Bounds from concavity in the extended Hubbard model on the diamond chain at n = 1

Spin-½ electrons move on an infinite one-dimensional lattice with sites A, B and C in each cell. Each cell's bonds, with the far end's cell offset in brackets, are A–B, A–C, B–A(1), C–A(1). Coordination numbers are 4 for A, and 2 for B and C.

  H = Σ_bonds [−t T_ij + V q_i q_j] + Σ_sites (U/2) q_i²,

with T_ij = Σ_σ (c†_iσ c_jσ + h.c.) and q_i = n_i − 1. Here t = 1, V = 3 and U = 10. There is n = 1 electron per site, and e is the ground-state energy per site. What do energy bounds at other values of V prove about w = ⟨∂H/∂V⟩ per site, in any ground state at V = 3?

Bounds on e and w are rounded outwards (lower ones down, upper ones up). Gaps come from the printed numbers.

Here w = (4/3)⟨q_i q_j⟩, averaged over equivalent terms. The ground state at V = 3 is a trial state at any other V, so e(V) ≤ e(3) + (V − 3)w. A lower bound at a larger V therefore limits w from below, and one at a smaller V from above.

Lower bounds come from Anderson's argument. In a symmetry-averaged state equivalent terms have equal means, so one cell of H has the same mean as any cluster operator h with the same total coefficient for each type of term. That mean is at least the lowest level of h over all particle numbers. The equivalent sites are B ~ C. The coefficients are optimized on the sites A0 B0 C0 A1, and then on A0 B0 C0 A1 B1 C1 A2 B2, there with T_ij and S_i·S_j allowed on further pairs (S_i the spin at i), in 32 s a point. Sites are named by position, so B1 is site B of cell 1. Upper bounds are from matrix-product states of bond dimension up to 56. The gap between the two is given relative to the energy that the upper bound gains over uncorrelated sites, filled at random so as to minimize just the on-site terms. These have energy 0.

At V = 3, with sites numbered from 1 as listed, the coefficients on four sites round to
  h = −4(T_12 + T_13 + T_24 + T_34)/4 + 5(q_1² + q_4²)/2 + 10(q_2² + q_3²)/2 + 12(q_1 q_2 + q_1 q_3 + q_2 q_4 + q_3 q_4)/4.
With 0, 1, 2, … electrons the lowest levels are about 27.00, 14.89, 4.18, −0.04, −1.936, −0.04, 4.18, 14.89, 27.00. The proved minimum gives e ≥ −1.9357/3 ≥ −0.6453.

At V = 6, the coefficients on four sites round to
  h = −4(T_12 + T_13 + T_24 + T_34)/4 + 5(q_1² + q_4²)/2 + 10(q_2² + q_3²)/2 + 24(q_1 q_2 + q_1 q_3 + q_2 q_4 + q_3 q_4)/4.
The levels are about 39.00, 20.89, 4.47, −3.31, −9.749, −3.31, 4.47, 20.89, 39.00. The proved minimum gives e ≥ −9.7493/3 ≥ −3.2498.

The table's other lower bounds, including all those on 8 sites, come from separate certificates that are not shown. Unless stated otherwise, what follows uses the better lower bound in each row.
V | lower bound, 4 sites | lower bound, 8 sites | upper bound | gap
0 | −0.4628 | −0.3141 | – | –
0.75 | −0.4997 | −0.3335 | – | –
1.5 | −0.5417 | −0.3577 | −0.3503 | 2.1%
2.25 | −0.5899 | −0.3858 | – | –
3 | −0.6453 | −0.4192 | −0.4066 | 3.1%
4.5 | −1.4329 | −1.2086 | – | –
6 | −3.2498 | −3.1321 | −1.0171 | 208%
9 | −7.1360 | −7.0760 | – | –
12 | −11.0934 | −11.0533 | – | –

The chords from V = 3 are:
  to 0: w ≤ (−0.4066 + 0.3141)/3 ≤ −0.030
  to 0.75: w ≤ (−0.4066 + 0.3335)/2.25 ≤ −0.032
  to 1.5: w ≤ (−0.4066 + 0.3577)/1.5 ≤ −0.032
  to 2.25: w ≤ (−0.4066 + 0.3858)/0.75 ≤ −0.027
  to 4.5: w ≥ (−1.2086 + 0.4066)/1.5 ≥ −0.535
  to 6: w ≥ (−3.1321 + 0.4066)/3 ≥ −0.909
  to 9: w ≥ (−7.0760 + 0.4066)/6 ≥ −1.112
  to 12: w ≥ (−11.0533 + 0.4066)/9 ≥ −1.183
So −0.535 ≤ w ≤ −0.032, from V = 4.5 and 1.5. The trial state has −0.043 (uncertified). With four sites the range is −0.685 to 0.019. The short chord to 2.25 is not the best, and over so small a step the gap 0.0126 amounts to 0.017 in w.

At V = 1.5 the best chords go to 3 and 0: w ≥ (−0.4192 + 0.3503)/1.5 ≥ −0.046 and w ≤ (−0.3503 + 0.3141)/1.5 ≤ −0.024, against −0.033 in the trial state.
At V = 6 the best chords go to 12 and 3: w ≥ (−11.0533 + 1.0171)/6 ≥ −1.673 and w ≤ (−1.0171 + 0.4192)/3 ≤ −0.199, against −0.535 in the trial state.
Thus w falls by at least 0.153 from V = 1.5 to 6. Concavity also fills in the table: e(3.75) is at least the average of −0.4192 and −1.2086, so at least −0.8139, and at most −0.4066 + 0.75 × (−0.032) ≤ −0.4306.